Ground-state bootstrap of three coupled Kerr oscillators

Bosonic modes a, b and c have, with no cut-off on the number of quanta,
  H = a†²a² + b†²b² + c†²c² + (a†²b + b†a²) + (b†²c + c†b²).
Bound its lowest eigenvalue E₀ on both sides.

Bounds, including derived ones, are rounded outwards (lower ones down, upper ones up). Widths, growth factors and percentages come from the printed numbers, and keep two significant digits.

H conserves a†a + 2b†b + 4c†c. Means are taken in a ground state, averaged over all phase rotations that fix H and complex conjugation, so they are real. The equations of motion are
  [a, H] = 2a†a² + 2a†b
  [b, H] = 2b†b² + a² + 2b†c
  [c, H] = 2c†c² + b²
Stationarity, ⟨[O, H]⟩ = 0, gives
  O = b†a²: 4⟨a†b†a³⟩ − 2⟨b†²a²b⟩ − ⟨a†²a²⟩ − 2⟨c†a²b⟩ + 4⟨a†b†ab⟩ + 2⟨b†a²⟩ + 2⟨b†b⟩ = 0
  O = c†b²: 4⟨b†c†b³⟩ − 2⟨c†²b²c⟩ + 2⟨c†a²b⟩ − ⟨b†²b²⟩ + 4⟨b†c†bc⟩ + 2⟨c†b²⟩ + 2⟨c†c⟩ = 0
No operator lowers the ground energy, so ⟨O†[H, O]⟩ ≥ 0:
  O = a: −2⟨a†²a²⟩ − 2⟨b†a²⟩ ≥ 0
  O = a†: 2⟨a†²a²⟩ + 2⟨b†a²⟩ + 4⟨a†a⟩ ≥ 0
  O = b: −2⟨b†²b²⟩ − ⟨b†a²⟩ − 2⟨c†b²⟩ ≥ 0
  O = b†: 2⟨b†²b²⟩ + ⟨b†a²⟩ + 2⟨c†b²⟩ + 4⟨b†b⟩ ≥ 0
  O = a†a: −4⟨b†a²⟩ ≥ 0
  O = a†b: 2⟨a†²b†a²b⟩ − 2⟨a†b†²ab²⟩ − ⟨a†b†a³⟩ + 2⟨b†²a²b⟩ − 2⟨a†c†ab²⟩ + 4⟨a†b†ab⟩ − 2⟨b†²b²⟩ − ⟨b†a²⟩ − 2⟨c†b²⟩ ≥ 0

A product of two consecutive integers is nonnegative, so it may be subtracted:
  H − 0.00117(a†a − 1)(a†a − 2) − 0.0006044(a†a − 2)(a†a − 3) − 0.05107(b†b − 1)(b†b − 2) − 0.1622(b†b − 2)(b†b − 3) − 0.5904(c†c − 1)(c†c − 2) − 0.0006716(c†c − 2)(c†c − 3) − 0.0005434(a†a + b†b + c†c − 3)(a†a + b†b + c†c − 4) − 0.0009305(a†a + b†b + c†c − 4)(a†a + b†b + c†c − 5) − 0.0005304(a†a + b†b + c†c − 5)(a†a + b†b + c†c − 6) = 0.9962213a†²a² − 0.0040086a†b†ab − 0.0040086a†c†ac + 0.7847257b†²b² − 0.0040086b†c†bc + 0.4069241c†²c² + (a†²b + b†a²) + (b†²c + c†b²) + 0.020766a†a + 0.7669484b†b + 1.1994948c†c − 2.3071788
This equals −2.9 + 0.0002635(ac)(a†c†) + 0.0002173(bc)(b†c†) + 0.0002174(c²)(c†²) + 0.0008588(a†c†)(ac) + 0.0006425(b†c†)(bc) + 0.1579067(c†²)(c²) + Σ v†Gv, where the positive pivots of G's Gaussian elimination show that it is a sum of squares:
  v = (c†c, b†b, a†a, 1), G = [0.2488, −0.00296075, −0.00316695, −0.2388751; −0.00296075, 0.08409, −0.00292985, −0.1618022; −0.00316695, −0.00292985, 0.001239, 0.0072944; −0.2388751, −0.1618022, 0.0072944, 0.5889959], pivots ≈ 0.25, 0.084, 0.0011, 0.035
    v†Gv = 0.001239a†²a² − 0.0058597a†b†ab − 0.0063339a†c†ac + 0.08409b†²b² − 0.0059215b†c†bc + 0.2488c†²c² + 0.0158278a†a − 0.2395144b†b − 0.2289502c†c + 0.5889959
  v = (b†a, a†), G = [0.0004666, 0.0003826; 0.0003826, 0.0008566], pivots ≈ 4.7×10⁻⁴, 5.4×10⁻⁴
    v†Gv = 0.0004666a†b†ab + 0.0003826(a†²b + b†a²) + 0.0013232a†a + 0.0008566
  v = (c†b, a†², b†), G = [0.0003959, −0.0000226, 0.00016956; −0.0000226, 0.0001561, 0.0000947; 0.00016956, 0.0000947, 0.0005884], pivots ≈ 4.0×10⁻⁴, 1.5×10⁻⁴, 4.5×10⁻⁴
    v†Gv = 0.0001561a†²a² − 0.0000226(a†²b†c + c†a²b) + 0.0003959b†c†bc + 0.0000947(a†²b + b†a²) + 0.00016956(b†²c + c†b²) + 0.0006244a†a + 0.0009843b†b + 0.0009006
  v = (b†², c†), G = [0.000119, 0.00008644; 0.00008644, 0.0007206], pivots ≈ 1.2×10⁻⁴, 6.6×10⁻⁴
    v†Gv = 0.000119b†²b² + 0.00008644(b†²c + c†b²) + 0.000476b†b + 0.0007206c†c + 0.0009586
  v = (a†b, a), G = [0.0005913, 0.0008227; 0.0008227, 0.002047], pivots ≈ 5.9×10⁻⁴, 9.0×10⁻⁴
    v†Gv = 0.0005913a†b†ab + 0.0008227(a†²b + b†a²) + 0.002047a†a + 0.0005913b†b
  v = (a², b†c, b), G = [0.9948262, 0.000463, 0.9987; 0.000463, 0.0006572, 0.000944; 0.9987, 0.000944, 1.004], pivots ≈ 0.99, 6.6×10⁻⁴, 0.0011
    v†Gv = 0.9948262a†²a² + 0.000463(a†²b†c + c†a²b) + 0.0006572b†c†bc + 0.9987(a†²b + b†a²) + 0.000944(b†²c + c†b²) + 1.004b†b + 0.0006572c†c
  v = (b², c), G = [0.7005167, 0.9988; 0.9988, 1.425], pivots ≈ 0.70, 9.1×10⁻⁴
    v†Gv = 0.7005167b†²b² + 0.9988(b†²c + c†b²) + 1.425c†c
  v = (c†a, a†b†), G = [0.0004862, −0.000095; −0.000095, 0.0001939], pivots ≈ 4.9×10⁻⁴, 1.8×10⁻⁴
    v†Gv = −0.000095(a†²b†c + c†a²b) + 0.0001939a†b†ab + 0.0004862a†c†ac + 0.0006801a†a + 0.0001939b†b + 0.0001939
  v = (ab, a†c), G = [0.0005993, −0.0003454; −0.0003454, 0.0007168], pivots ≈ 6.0×10⁻⁴, 5.2×10⁻⁴
    v†Gv = −0.0003454(a†²b†c + c†a²b) + 0.0005993a†b†ab + 0.0007168a†c†ac + 0.0007168c†c
So E₀ ≥ −2.9. With squares only, the optimum has ⟨(c†c − 1)(c†c − 2)⟩ = −0.17, which no whole number of quanta allows. Imposing the sign of such products, near the mean numbers that diagonalization gives for the Kerr modes and their total, closes 7.3% of its distance from the best upper bound found below.

By themselves, squares O†O with O above degree 2 add nothing, since their leading terms can't cancel. They count in the rows that impose both ⟨O†O⟩ ≥ 0 and ⟨O†[H, O]⟩ ≥ 0, which do not use the products. The table has the least and greatest ⟨H⟩ that the constraints allow, for all O up to a degree, from exactly checked semidefinite duals. The width between them is relative to 0.834, the best upper bound's gain over the best coherent state, whose energy is about −1.305.

constraints | free moments | lower | upper | width | seconds
squares only | 12 | −2.883 | none | — | 0.1
squares and such products | 12 | −2.829 | none | — | 0.2
both, degree 2 | 25 | −2.883 | −0.019 | 3.4 | 0.2
both, degree 3 | 63 | −2.292 | −0.508 | 2.1 | 0.8
both, degree 4 | 122 | −2.1403 | −1.842 | 0.36 | 4
both, degree 5 | 208 | −2.138810642 | −2.119 | 0.024 | 58

A trial state with 18 oscillator states a mode gives E₀ ≤ −2.138810641. With constraints left out at degree 4, each bound's distance from the opposite end of the best interval, [−2.138810642, −2.138810641], grows by the factor in brackets:

restriction | lower | upper
O above degree 2 only annihilates | −2.883 (×500) | −0.167 (×6.6)
O above degree 2 has at most one creation operator | −2.192 (×36) | −0.283 (×6.3)
no O above degree 2 mixes modes | −2.623 (×330) | −0.408 (×5.8)
⟨O†[H, O]⟩ ≥ 0 only to degree 3, stationarity kept | −2.1412 (×1.6) | −0.833 (×4.4)
⟨O†O⟩ only to degree 3 | −2.268 (×87) | −1.446 (×2.3)

With ⟨H⟩ at most the trial state's energy, the constraints bound other means, beside uncertified values.

mean of | certified at degree 4 | an optimum with squares only
a†a | [1.39, 1.53] | 1.89
b†b | [1.670, 1.730] | 2.16
c†c | [1.009, 1.068] | 1.22
a†²a² | [1.609, 1.694] | 2.16
a†b†ab | [2.13, 2.44] | 4.08

The best coherent state, rounded to a = 1.1i, b = 1.2 and c = −0.9, gives E₀ ≤ −1.302. On the Fock states |1, 0, 2⟩, |1, 2, 1⟩, |1, 4, 0⟩, |3, 1, 1⟩, |3, 3, 0⟩,
  H = [2, 2, 0, 0, 0; 2, 2, 2√3, 2√3, 0; 0, 2√3, 12, 0, 2√6; 0, 2√3, 0, 6, √6; 0, 0, 2√6, √6, 12],
and the vector (−0.52, 1, −0.32, −0.5, 0.2) gives E₀ ≤ −1.88. The ratio ⟨a†²a²⟩/⟨a†a⟩² is in [0.68, 0.88], so the number distribution is narrower than Poisson's.